Bose–Hubbard model on the edge-centred honeycomb lattice at filling 2

Each site of the infinite edge-centred honeycomb lattice (A sites at the corners of hexagons and B sites on their edges) holds any number of bosons, n = b†b. An A site (2/5 of all) has 3 neighbours, and a B site has 2 neighbours.
H = −Σ_⟨ij⟩ K_ij + Σ u_i, with K_ij = b_i†b_j + h.c. and u = 15n(n − 1), to which B sites add 20n.
Bound e, the lowest energy per site at mean density ⟨n⟩ = 2.

Bounds and percentage ranges are rounded outwards (lower ends down, upper ends up), and the tail's coefficients down. Gaps and other percentages come from the printed numbers.

Anderson's bound writes H as a sum of overlapping cluster Hamiltonians h, each at least its lowest level. A chemical potential handles the density: replacing u by v = u − 59.9n shifts e by −119.8. Each h conserves N = Σ n, so small N can be diagonalized (levels at or near the minimum are rounded down, to certified floors). For the tail of large N, h is bounded by a sum of one-site floors, since ±K_ij ≤ n_i + n_j.
A bond, from A to B, has h = −K₁₂ + (1/3)v₁ + ½v₂. On |0, 4⟩, |1, 3⟩, |2, 2⟩, |3, 1⟩, |4, 0⟩ it is [10.2, −2, 0, 0, 0; −2, −2089/60, −√6, 0, 0; 0, −√6, −329/6, −√6, 0; 0, 0, −√6, −49.85, −2; 0, 0, 0, −2, −298/15]. For N = 0…5 the lowest levels are 0, −20.958, −40.241, −50.721, −56.094, −56.1015. For whole n the floor is 5n² − (779/30)n ≥ 9n − 59.9 on A and 7.5n² − 28.45n ≥ 9n − 44.9 on B, so h ≥ 9N − 104.8, which is at least −50.8 from N = 6 on. So e ≥ 119.8 + 1.2 × (−56.1015) ≥ 52.478.

For the star of bonds around an A site, let h be 0.96u − 49.8n at the centre, plus the mean of 1.335u − 68.7n − 2.79K over its 3 neighbours. For N = 0…9 the lowest levels are 0, −49.872, −71.485, −86.14, −100.217, −113.674, −115.91, −117.007, −117, −110.773. For whole n the floor is 14.4n² − 66.99n ≥ 12.5n − 108.87 on the centre and 6.675n² − 21.605n ≥ 12.5n − 42.24 on each of 3 tips, so h ≥ 12.5N − 235.59, which is at least −110.59 from N = 10 on.
For the star of bonds around a B site, let h be 0.11u − 6.1n at the centre, plus the mean of (2/75)u − 1.4n − 0.14K over its 2 neighbours. For N = 0…8 the lowest levels are 0, −3.903, −4.702, −5.42, −6.012, −6.348, −6.6015, −6.545, −6.409. For whole n the floor is 1.65n² − 5.69n ≥ (13/30)n − 847/150 on the centre and 0.2n² − 0.97n ≥ (13/30)n − 181/75 on each of 2 tips, so h ≥ (13/30)N − 10.474, which is at least −6.574 from N = 9 on.
The stars add up to H with u replaced by u − 51.9n, so e ≥ 103.8 + 0.4 × (−117.007) + 0.6 × (−6.6015) ≥ 53.036.

Trial states bound e from above. The best Gutzwiller product of one-site states that was found has probabilities P(0), P(1), … ≈ <0.001, 0.008, 0.797, 0.193, 0.002, <0.001, … with |⟨b⟩| = 0.83 on A, and <0.001, 0.135, 0.855, 0.010, <0.001, … with |⟨b⟩| = 0.65 on B. From its unrounded amplitudes, on-site energy 55.061 and hopping −1.293 give e ≤ 53.768. Products of clusters of 2 and 1 sites, holding 1/3 of the bonds, give 53.631. Those of 4 and 2 sites, holding 7/12 of the bonds, give 53.501. A pair gas starts from n = 2 everywhere, with energy 54. Exciting a bond to the normalized first-order correction to its two sites costs Δ = 150/13, with matrix element τ = 2.882. Let ψ be the square root of a distribution that excites disjoint bonds with weight y² each, y = 0.21. As ψ ≥ 0 and no off-diagonal element of H is positive, other hops can be dropped, and a bond that is excited with probability w adds at most w(Δ − 2τ/y). The monomer–dimer recursion gives w ≥ 0.03759. With 1.2 bonds per site that adds at most −0.717, so e ≤ 53.283.

In the table, a cluster's bonds first have equal weights within a class, each with its share of its ends. Then each u, n and bond gets its own weight. The chemical potential is optimized for every entry. Sectors up to the listed N (lower for a row's smaller clusters) are certified one by one, on symmetric states, which hold the lowest level by Perron–Frobenius. A double star is a bond and every bond that touches it. Gaps from the reweighted bounds to 53.283 are relative to T = 1.24, the size of the retained hopping energy in the pair gas.
clusters | sites | N ≤ | states in the largest sector | e ≥ (equal) | e ≥ (reweighted) | gap | seconds
bonds | 2 | 24 | 25 | 52.486 | 52.486 | 64% | 0.1
stars | 4, 3 | 12 | 102 | 52.897 | 53.046 | 19% | 0.5
double stars | 5 | 15 | 2160 | 52.973 | 53.078 | 17% | 1

Once averaged over the lattice's symmetries, a state has the same ⟨n⟩, ⟨u⟩ and ⟨K⟩ throughout each class, and reweighting exploits that. The optimum of the equally weighted double stars has these uncertified averages:
part | averages | its best share of the class's u or K
α: 1 B site of degree 2 | ⟨n⟩ = 1.87, ⟨u⟩ = 63.70 | 0.66
β: 1 A site of degree 3 | ⟨n⟩ = 2.17, ⟨u⟩ = 40.40 | 0.98
γ: 2 B sites of degree 1 | ⟨n⟩ = 1.93, ⟨u⟩ = 66.72 | 0.34
δ: 1 A site of degree 1 | ⟨n⟩ = 2.11, ⟨u⟩ = 36.54 | 0.02
1 bond α–β | ⟨K⟩ = 1.30 | 0.39
2 bonds β–γ | ⟨K⟩ = 1.65 | 0.44
1 bond α–δ | ⟨K⟩ = 1.82 | 0.17
After reweighting, ⟨u⟩ = 65.01 on B sites, ⟨u⟩ = 39.80 to 39.82 on A sites and ⟨K⟩ = 1.55 on bonds. Leaving the weights of n, of u or of the bonds unoptimized gives 53.049, 53.047 or 53.028. With all weights free, also making equivalent sites agree on every P(n) up to n = 5 gives 53.081. Thus 53.081 ≤ e ≤ 53.283, and the Gutzwiller bound is too high by 39% to 56% of T.

With the hopping scaled by s, using reweighted double stars:
s | e ≥ | Gutzwiller e ≤ | its largest |⟨b⟩|
1/4 | 53.945 | 54.000 | 0
1/2 | 53.776 | 54.000 | 0
3/4 | 53.486 | 53.989 | 0.45
5/4 | 52.563 | 53.374 | 0.98
3/2 | 51.960 (limited by the tail) | 52.872 | 1.06
2 | 50.554 | 51.649 | 1.17
As e is concave in s, the true hopping energy at s = 1 is at least (51.96 − 53.283)/0.5 = −2.646 and at most (53.283 − 53.776)/0.5 = −0.986.